Glauber dynamics of the Ising antiferromagnet on the cubic lattice

Every site of the cubic lattice (each site has 6 neighbours) has a spin + or −. A configuration's weight has a factor 3/4 per bond with equal spins. At rate 1 each site is redrawn given the rest. Bound the generator's least nonzero decay rate Δ, for all large periodic systems whose sides are multiples of 6 cells.

All bounds and ranges are rounded outwards (lower limits down, upper ones up). The percentage width comes from the printed bounds.

Dobrushin's bound. A one-site difference between two coupled copies heals at rate 1. It spreads to a neighbour no faster than its influence, the total variation by which it changes that neighbour's law. So Δ ≥ 1 − Σ influence. Throughout, outside neighbours are treated as independent, even if shared or adjacent, which only adds cases. A site's law, as one neighbour (the partner) changes, with one row for each value of its odds:
other neighbours | odds +:− without the partner | P(+) if the partner is +, − | influence (decimals rounded up)
+++++ | 243:1024 | 729/4825, 81/337 | 0.0893
++++− | 27:64 | 81/337, 9/25 | 1008/8425
+++−− | 3:4 | 9/25, 1/2 | 7/50
++−−− | 4:3 | 1/2, 16/25 | 7/50
+−−−− | 64:27 | 16/25, 256/337 | 1008/8425
−−−−− | 1024:243 | 256/337, 4096/4825 | 0.0893
Here 1 − (6·0.14) gives Δ ≥ 4/25.

Pairs. Minus the generator is a sum H of projectors hₓ = 1 − (conditional average over site x), which commute unless adjacent, so H² ≥ H + Σ{h,h′} over bonds. Also {h,h′} ≥ −c(h + h′), with c the two sites' maximal correlation given the rest. The largest distinct values:
their odds without each other | joint weights | c²
3:4, 3:4 | [[9,16], [16,16]] | 112²/(25·32·25·32) = 49/2500
So the largest c equals the largest influence, and this gains nothing on Dobrushin.

The coefficient of h may depend on the other sites, which h leaves alone. An exact check shows {h,h′} + ah + a′h′ ≥ 0 with these a, listed by the site's odds without its partner, for partner +, −:
243:1024 → 0.135, 0.081; 1024:243 → 0.081, 0.135; 27:64 → 0.146, 0.11; 64:27 → 0.11, 0.146; 3:4 → 0.148, 0.135; 4:3 → 0.135, 0.148
Over its bonds, a site's a add up to 6·0.135 = 0.81 amid ++++++; 0.081 + 5·0.146 = 0.811 amid +++++−; 2·0.11 + 4·0.148 = 0.812 amid ++++−−; 3·0.135 + 3·0.135 = 0.81 amid +++−−−; 2·0.11 + 4·0.148 = 0.812 amid ++−−−−; 0.081 + 5·0.146 = 0.811 amid +−−−−−; 6·0.135 = 0.81 amid −−−−−−. The largest possible sum is 0.812, so Δ ≥ 0.188.

Clusters. A semidefinite program shares the products in H² among the bonds and the connected sets of k sites, so that each set's Σb{h,h′} + Σah is ≥ 0 for every boundary. Then Δ ≥ 1 − Σa, summed over the sets that contain a site.
k | shapes | boundary cases | Δ ≥ (each a constant) | Δ ≥ (each a depends on the neighbours) | unknowns in the latter | seconds
2 | 1 | 21 | 0.159 | 0.191 | 12 | 0.03
3 | 1 | 126 | 0.159 | 0.202 | 41 | 0.2
4 | 3 | 830 | 0.171 | 0.206 | 95 | 7
Without the positive products of non-neighbours, k = 4 gives 0.203.

Upper bound. Δ ≤ ⟨H²⟩/⟨H⟩ for any test function. Take Σεₓuₓ, with u = 1, −1 on +, − and ε alternating in sign. With dₓ = hₓuₓ, the ratio is 1 + 2Σ_bonds Re(ε*ε′)⟨dd′⟩/Σ_sites |ε|²⟨d²⟩. Each average lies between its extremes over all boundary conditions of a surrounding patch:
patch | ⟨d²⟩ | ⟨dd′⟩ | Δ ≤
12 sites (0.03 s) | 0.75 to 0.914 | 0.085 to 0.122 | 0.443
14 sites (0.04 s) | 0.763 to 0.908 | 0.087 to 0.122 | 0.426
20 sites (0.9 s) | 0.798 to 0.892 | 0.092 to 0.119 | 0.382
Per cell, the last is 1 + (−6·0.092)/(0.892). So 0.206 ≤ Δ ≤ 0.382, a width of 46% of the upper bound.